Weighted clusters for the spin-1/2 Heisenberg model on a six-coordinated cubic net, J = (1, 1)

Spins 1/2 sit on an infinite six-coordinated cubic net. Its 3D cell has six sites (A1 to A6), and A6(−1,0,−1) is A6 shifted by (−1,0,−1) cells. Each cell's 18 bonds form two symmetry classes:
class 1, J₁ = 1: A1–A6, A1–A6(−1,0,−1), A2–A5, A2–A5(0,−1,−1), A3–A4, A3–A4(−1,−1,0) (making chains)
class 2, J₂ = 1: A1–A2, A1–A3, A1–A4, A1–A5(0,0,−1), A2–A3, A2–A4(0,−1,0), A2–A6, A3–A5, A3–A6(−1,0,0), A4–A5(0,0,−1), A4–A6(0,1,0), A5–A6(−1,0,0) (making a connected net)
H = Σ J Sᵢ·Sⱼ counts each bond once, with ħ = 1. Bound the ground-state energy per site, e.

Bounds are rounded outwards (lower ones down, upper ones up), and a tiny safety margin can shift even round values. Unless stated otherwise, gaps and percentages come from the printed numbers.

Let c₁, c₂ be the means of ⟨S·S⟩ over each class. Then e = c₁ + 2c₂. Adding angular momenta shows c₁ + 2c₂ ≥ −3/4 on a triangle (A1, A2, A6). Multiplying by 1 gives e ≥ −0.7500.

Any state bounds e from above. These repeat a unit along the given cell vectors, perhaps with commuting or disjoint gates on top, so that interval arithmetic can evaluate them on the infinite lattice.
optimized unit | repeated by | e ≤
24 unentangled spins | (1,2,1) (1,0,1) (1,0,−1) | −0.3568
twelve spins with 36 commuting gates exp(−iθSᶻSᶻ), one a bond, in local axes | (1,1,0) (1,0,1) (0,1,1) | −0.4771
one 16-site and one 8-site cluster | (2,2,0) (1,0,1) (0,1,1) | −0.4624
one 14-site and one 10-site cluster joined by four 4-site, two 3-site and one 2-site gate | (1,2,1) (1,0,1) (1,0,−1) | −0.4974

For Anderson's cluster bound, spread one cell's total couplings, 6 for c₁ and 12 for c₂, over the matching terms in a cluster, to make an operator W. Averaged over its symmetry copies, ⟨W⟩ = 6e in the ground state, so e ≥ λ/6 for its lowest eigenvalue λ. The weights can be tuned, and other terms added with weights that cancel over equivalent places, since neither changes that average. These are five of 46 clusters tried with tuned weights, each the best trade-off of bound and simplicity in its size range, except III, picked as a weaker contrast:
I, A1 with four of its six neighbours: A1, A2, A5(0,0,−1), A6, A6(−1,0,−1)
II, A1 with its six neighbours: A1, A3, A4, A2, A5(0,0,−1), A6, A6(−1,0,−1)
III, a class-2 triangle with six of its nine neighbours: A1, A2, A3, A4, A5, A6, A4(0,−1,0), A5(0,0,−1), A6(−1,0,0)
IV, a class-2 bond with its eight neighbours and one further site: A1, A2, A3, A6, A4, A4(0,−1,0), A5(0,0,−1), A5, A5(0,−1,−1), A6(−1,0,−1), A2(0,1,0)
V, A1 with its six neighbours and six further sites: A1, A3, A4, A2, A5(0,0,−1), A6, A6(−1,0,−1), A5, A2(0,1,0), A3(0,0,−1), A4(0,−1,0), A2(0,0,−1), A5(0,−1,−1)

The table has certified lower bounds on e, with the number of free weights in brackets. The gap is from a row's best bound to the best trial state's energy, relative to that energy's magnitude, 0.4974.
cluster | sites | bonds by class | equal weights | tuned weights | added pair terms | added four-site terms | gap | seconds
I | 5 | 2+4 | −0.7501 | −0.7501 (1) | none free | none free | 51% | <0.1
II | 7 | 3+8 | −0.8346 | −0.6471 (4) | −0.6471 (5) | −0.6457 (8) | 30% | 0.1
III | 9 | 3+12 | −0.9034 | −0.7501 (3) | −0.7501 (4) | −0.7501 (10) | 51% | 0.1
IV | 11 | 6+13 | −0.7326 | −0.6323 (17) | −0.6228 (39) | not run | 25% | 2
V | 13 | 7+16 | −0.7424 | −0.6257 (10) | −0.6169 (24) | not run | 24% | 3
On V, tuned weights close 48% of the gap from −0.7424 and added pair terms 3.6%. The 7 sites of II beat the 9 of III by 0.1044.

Number the sites of V from 1 to 13. Each row's terms share its weight evenly.
for | terms | equal weight | mean in a ground state of that W | tuned weight
c₁ | 1–6, 1–7 | 12/7 | −0.172 | 2.34
c₁ | 2–3 | 6/7 | −0.156 | 0.61
c₁ | 4–8, 5–9 | 12/7 | −0.147 | 1.54
c₁ | 4–13, 5–12 | 12/7 | −0.556 | 1.51
c₂ | 1–2, 1–3 | 1.5 | −0.209 | 1.91
c₂ | 1–4, 1–5 | 1.5 | −0.166 | 3.12
c₂ | 2–4, 3–5 | 1.5 | 0.051 | 1.68
c₂ | 2–8, 3–9 | 1.5 | −0.597 | 0.95
c₂ | 4–6, 5–7 | 1.5 | −0.208 | 2.1
c₂ | 4–11, 5–10 | 1.5 | 0.088 | 1.43
c₂ | 6–11, 7–10 | 1.5 | −0.602 | 0.12
c₂ | 10–12, 11–13 | 1.5 | −0.237 | 0.69
Equal weights let c₂ be −0.602 on 6–11 but 0.088 on the equivalent 4–11. Tuning gives these two terms the weights 0.060 and 0.72, and both means become −0.182 in a mixture of the tuned W's lowest states. For total Sᶻ = 1/2, 3/2, 5/2, 7/2, 9/2, W's lowest levels are −3.7542, −3.7537, −3.7489, −3.5021, −2.4245, and no other sector goes below the least of them. With these rounded weights, interval Cholesky factorization proves W ≥ −3.7543, so e ≥ −0.6258. The table's −0.6257 comes from a separate certificate, with the weights tuned to seven decimals.

That optimum still tells apart operators that the lattice makes equivalent. Added terms equalize the sets (a), (b) and (c) in turn, each the best of up to four tried, using eight of the 14 further free weights.
set | added terms | mean just before its turn | weight
(a) | S·S on 1–12, 1–13 | −0.018 | 0.68
(a) | S·S on 2–7, 3–6 | −0.088 | −0.02
(a) | S·S on 2–9, 3–8 | −0.121 | −0.49
(a) | S·S on 6–8, 7–9 | −0.123 | −0.17
(b) | S·S on 1–8, 1–9 | 0.140 | −0.48
(b) | S·S on 1–10, 1–11 | 0.158 | 0.25
(b) | S·S on 2–5, 3–4 | 0.143 | −0.34
(b) | S·S on 2–6, 3–7 | 0.178 | 0.19
(b) | S·S on 6–13, 7–12 | 0.202 | 0.38
(c) | S·S on 8–9 | 0.123 | 0.02
(c) | S·S on 12–13 | −0.042 | −0.02
The twelve earlier weights are now 2.61, 0.41, 1.51, 1.47, 2.24, 3.42, 1.63, 0.68, 2.12, 1.18, 0.21, 0.52. With this rounding, W ≥ −3.7071, so e ≥ −0.6179, a gain of 0.0079. With unrounded weights, the three steps bring 50.7%, 45.6% and 3.7% of the gain. The table's −0.6169 comes from a separate certificate, with all 24 free weights tuned to seven decimals.

The best lower bound is the table's entry for V with added pair terms, whose certificate isn't printed. So −0.6169 ≤ e ≤ −0.4974, which is 0.1406 to 0.2601 below the unentangled state's −0.3568. Diagonalizing 18 sites with periods (1,1,2) (1,0,0) (0,1,−1) gives an uncertified −0.5181.
uncertified mean | optimum of cluster V | best trial state | difference × coefficient in e
c₁ | −0.3061 | −0.2202 | 0.0859
c₂ | −0.1554 | −0.1386 | 0.0336
The last column adds up to 0.1195, which is cluster V's gap.

Retuning cluster V, without added terms, at other values of J₂ gives these bounds, beside its uncertified means:
J₂ | e ≥ | c₁ | c₂
0.25 | −0.5077 | −0.49 | −0.03
0.5 | −0.5288 | −0.47 | −0.05
0.75 | −0.5629 | −0.44 | −0.08
1.25 | −0.7225 | −0.22 | −0.20
1.5 | −0.8252 | −0.20 | −0.21
2 | −1.0391 | −0.17 | −0.22
Used as a trial state at another J₂, the original ground state has energy e + (2c₂)(J₂ − 1), which can't be below that row's bound. Since e ≤ −0.4974, J₂ = 2 gives c₂ ≥ (−1.0391 + 0.4974)/2 ≥ −0.271 and J₂ = 0.25 gives c₂ ≤ (−0.5077 + 0.4974)/(−1.5) ≤ 0.007.